Electrons at fillings 1/4, 4/11 and 3/5 of graphene's N = 3 Landau level, above a metal gate

Spin-polarized electrons on the infinite plane are confined to graphene's N = 3 Landau level, with ν particles per flux quantum. Lengths are in magnetic lengths ℓ, and energies in e²/ℓ. A metal plane at distance 2 gives each charge an opposite image. The pair potential is v(r) = 1/r − 1/√(r² + 16), with transform v̂(k) = 2π(1 − exp(−4k))/k. The level's form factor is F = 1 − (5/4)x + (1/4)x² − (1/96)x³, with x = k². We bound ε, the least interaction energy per particle less the uniform mean field, in this projected model.

Bounds are rounded outwards: lower ones and their terms down, and upper ones (the trial states' energies) up. Gaps and percentages come from the printed numbers.

The guiding centres Rⱼ have a structure factor s = ⟨|Σⱼ exp(ik·Rⱼ)|²⟩/N ≥ 0, averaged over angles and without the mean density's peak. Write x = k² and [f] = ∫s f exp(−x/2) dx. A particle has on average aₘ = 2ν − 2(−1)ᵐ + [Lₘ] ≥ 0 partners of relative angular momentum m, with Laguerre's Lₘ(x). The statistics make aₘ = 0 for even m. Pairs of holes can't be negative in number either, so aₘ ≥ 8 − 4/ν for odd m. With U = (1 − (5/4)x + (1/4)x² − (1/96)x³)² v̂/(4π), ε = ε₀ + [U]/2, where ε₀ = −½∫U exp(−x/2) dx = −0.21699, rounded down. Since s ≥ 0, any W ≤ U has [W] ≤ [U]. A certificate is a W whose moment the constraints bound from below. Interval arithmetic proves each inequality for all x > 0.

Those are the pair constraints. For three-fermion operators O, ⟨O†O + OO†⟩ ≥ 0 gives matrix conditions on the same unknowns. T2 is for a pair with odd m and a hole with angular momentum j about it, up to some m + j. Its diagonal is aₘ/4 + [ψ] ≥ 1, where ψ = 2(i!/(i + l)!) xˡ Lᵢ⁽ˡ⁾(x)² exp(−x/2), i = min(m, j) and l = |m − j|. T1 is for three particles, up to some total angular momentum, and starts with 3a₁ + a₃ ≥ 16 − 16/(3ν).

ν = 1/4.
W = 0.0698L₀ + 0.0273L₂ + 0.0185L₃ + 0.0371L₄ + 0.0349L₅ + 0.0186L₆ + 0.0038L₇ = 0.21 − 0.5712x + 1.0132x²/2 − 1.0209x³/6 + 0.6236x⁴/24 − 0.2263x⁵/120 + 0.0452x⁶/720 − 0.0038x⁷/5040 ≤ U

x | 0.5 | 1.1 | 2 | 4.6 | 7 | 10.5 | 15
U | 0.1266 | 0.0035 | 0.1199 | 0.0523 | 0.1624 | 1.762 | 1.443
W | 0.0313 | 0.0033 | 0.0921 | 0.0521 | 0.1292 | 1.758 | 0.9779

So [W] = 0.1912 − 0.42ν + 0.0185a₃ + 0.0349a₅ + 0.0038a₇, and ε ≥ −0.21699 + 0.04310 = −0.17389.

ν = 4/11. Use T2 for m = 1 and j = 1, with ψ = 2(1 − x)² exp(−x/2). The optimum with pair constraints alone violates it, with a₁/4 + [ψ] = 0.813.
W = 0.0375L₀ + 0.011125L₁ + 0.0148L₂ + 0.0229L₄ + 0.0262L₅ + 0.0145L₆ + 0.0022L₇ + 0.0445ψ = 0.129225 − 0.365725x + 0.6779x²/2 − 0.7206x³/6 + 0.4484x⁴/24 − 0.1594x⁵/120 + 0.0299x⁶/720 − 0.0022x⁷/5040 + 0.0445ψ ≤ U

x | 0.5 | 1 | 2 | 5.2 | 7 | 11.6 | 15
U | 0.1266 | 0.0001 | 0.1199 | 0.0092 | 0.1624 | 2.211 | 1.443
W | 0.0345 | −0.0003 | 0.0845 | 0.0086 | 0.1398 | 2.196 | 1.166

So [W] = 0.14485 − 0.25845ν + 0.0262a₅ + 0.0022a₇ + 0.0445(a₁/4 + [ψ] − 1), and ε ≥ −0.21699 + 0.02543 = −0.19156.

ν = 3/5. Use T2 for m = 1 and j = 1, with ψ = 2(1 − x)² exp(−x/2). The optimum with pair constraints alone violates it, with a₁/4 + [ψ] = 0.862.
W = 0.0369L₀ + 0.01035L₁ + 0.0151L₂ + 0.0224L₄ + 0.0254L₅ + 0.0139L₆ + 0.0019L₇ + 0.0414ψ = 0.12595 − 0.35385x + 0.6519x²/2 − 0.6881x³/6 + 0.4244x⁴/24 − 0.1487x⁵/120 + 0.0272x⁶/720 − 0.0019x⁷/5040 + 0.0414ψ ≤ U

x | 0.5 | 1 | 2 | 5.3 | 7 | 12.2
U | 0.1266 | 0.0001 | 0.1199 | 0.0051 | 0.1624 | 2.342
W | 0.0334 | −0.0002 | 0.0807 | 0.0048 | 0.1392 | 2.333

So [W] = 0.02796 + 0.0254(a₅ − 4/3) + 0.0019(a₇ − 4/3) + 0.0414(a₁/4 + [ψ] − 1), and ε ≥ −0.21699 + 0.01398 = −0.20301.

Upper bounds come from Hartree–Fock states. Uniform occupation gives νε₀, and each density wave adds its direct energy less its exchange. One crystal that converged poorly is left out.

State | ν = 1/4 | ν = 4/11 | ν = 3/5
uniform occupation | −0.0542 | −0.0789 | −0.1301
stripes | −0.1354 (period 6.5) | −0.1566 (period 6.6) | −0.1800 (period 6.6)
triangular Wigner crystal | −0.1186 | −0.1217 | −0.1579 (of holes)
triangular crystal of 2-particle bubbles | −0.1511 | −0.1496 | −0.1711 (of holes)
triangular crystal of 3-particle bubbles | −0.1329 | −0.1623 | −0.1817 (of holes)
triangular crystal of 4-particle bubbles | −0.0935 | −0.1511 | −0.1782 (of holes)
triangular crystal of 5-particle bubbles | – | −0.1304 | −0.1684 (of holes)

Optimized lower bounds follow, first from the pair constraints up to a given m, and last with one group of them left out.

Constraints | ν = 1/4 | ν = 4/11 | ν = 3/5 | Time
s ≥ 0 alone | −0.2170 | −0.2170 | −0.2170 | –
m ≤ 1 | −0.2170 | −0.2170 | −0.2170 | 0.1 s
m ≤ 3 | −0.2170 | −0.2170 | −0.2170 | 0.1 s
m ≤ 5 | −0.2028 | −0.2091 | −0.2129 | 0.05 s
m ≤ 7 | −0.1737 | −0.1948 | −0.2050 | 0.1 s
m ≤ 11 | −0.1719 | −0.1939 | −0.2041 | 0.1 s
m ≤ 15 | −0.1718 | −0.1937 | −0.2040 | 0.2 s
m ≤ 19 | −0.1717 | −0.1937 | −0.2040 | 0.3 s
pairs and T1 to 15 | −0.1717 | −0.1920 | −0.2003 | 0.3 s
pairs and T2 to 4 | −0.1717 | −0.1911 | −0.2026 | 0.2 s
pairs and T2 to 10 | −0.1707 | −0.1835 | −0.1971 | 0.6 s
pairs and T1 to 15 and T2 to 16 | −0.1695 | −0.1822 | −0.1952 | 1.5 s
m ≤ 19 without the statistics' zeros | −0.1721 | −0.1946 | −0.2048 | –
m ≤ 19 without aₘ ≥ 0 | −0.2155 | −0.2157 | −0.2040 | –
m ≤ 19 without hole pairs | – | – | −0.2161 | –

With gaps relative to the best trial state's gain over uniform occupation:
At ν = 1/4, −0.1695 ≤ ε ≤ −0.1511 (19%); T1 and T2 close 11% of the gap that pairs leave.
At ν = 4/11, −0.1822 ≤ ε ≤ −0.1623 (24%); T1 and T2 close 37% of the gap that pairs leave.
At ν = 3/5, −0.1952 ≤ ε ≤ −0.1817 (26%); T1 and T2 close 39% of the gap that pairs leave.

The first amplitudes at the relaxations' optima are uncertified, and 0 means under 0.0005.

m | 1 | 3 | 5 | 7
pseudopotential Vₘ | 0.166 | 0.142 | 0.127 | 0.0697
ν = 1/4: aₘ with pair constraints | 0.83 | 0 | 0 | 0
with T1 and T2 | 0.84 | 0 | 0 | 0
in the best trial state | 1.00 | 0.05 | 0.28 | 0.75
ν = 4/11: aₘ with pair constraints | 1.85 | 0 | 0 | 0.96
with T1 and T2 | 1.46 | 0.62 | 0 | 2.13
in the best trial state | 1.52 | 0.70 | 0.70 | 1.21
ν = 3/5: aₘ with pair constraints | 2.67 | 1.45 | 1.33 | 2.64
with T1 and T2 | 2.40 | 1.88 | 1.48 | 2.84
in the best trial state | 2.36 | 1.91 | 2.00 | 2.33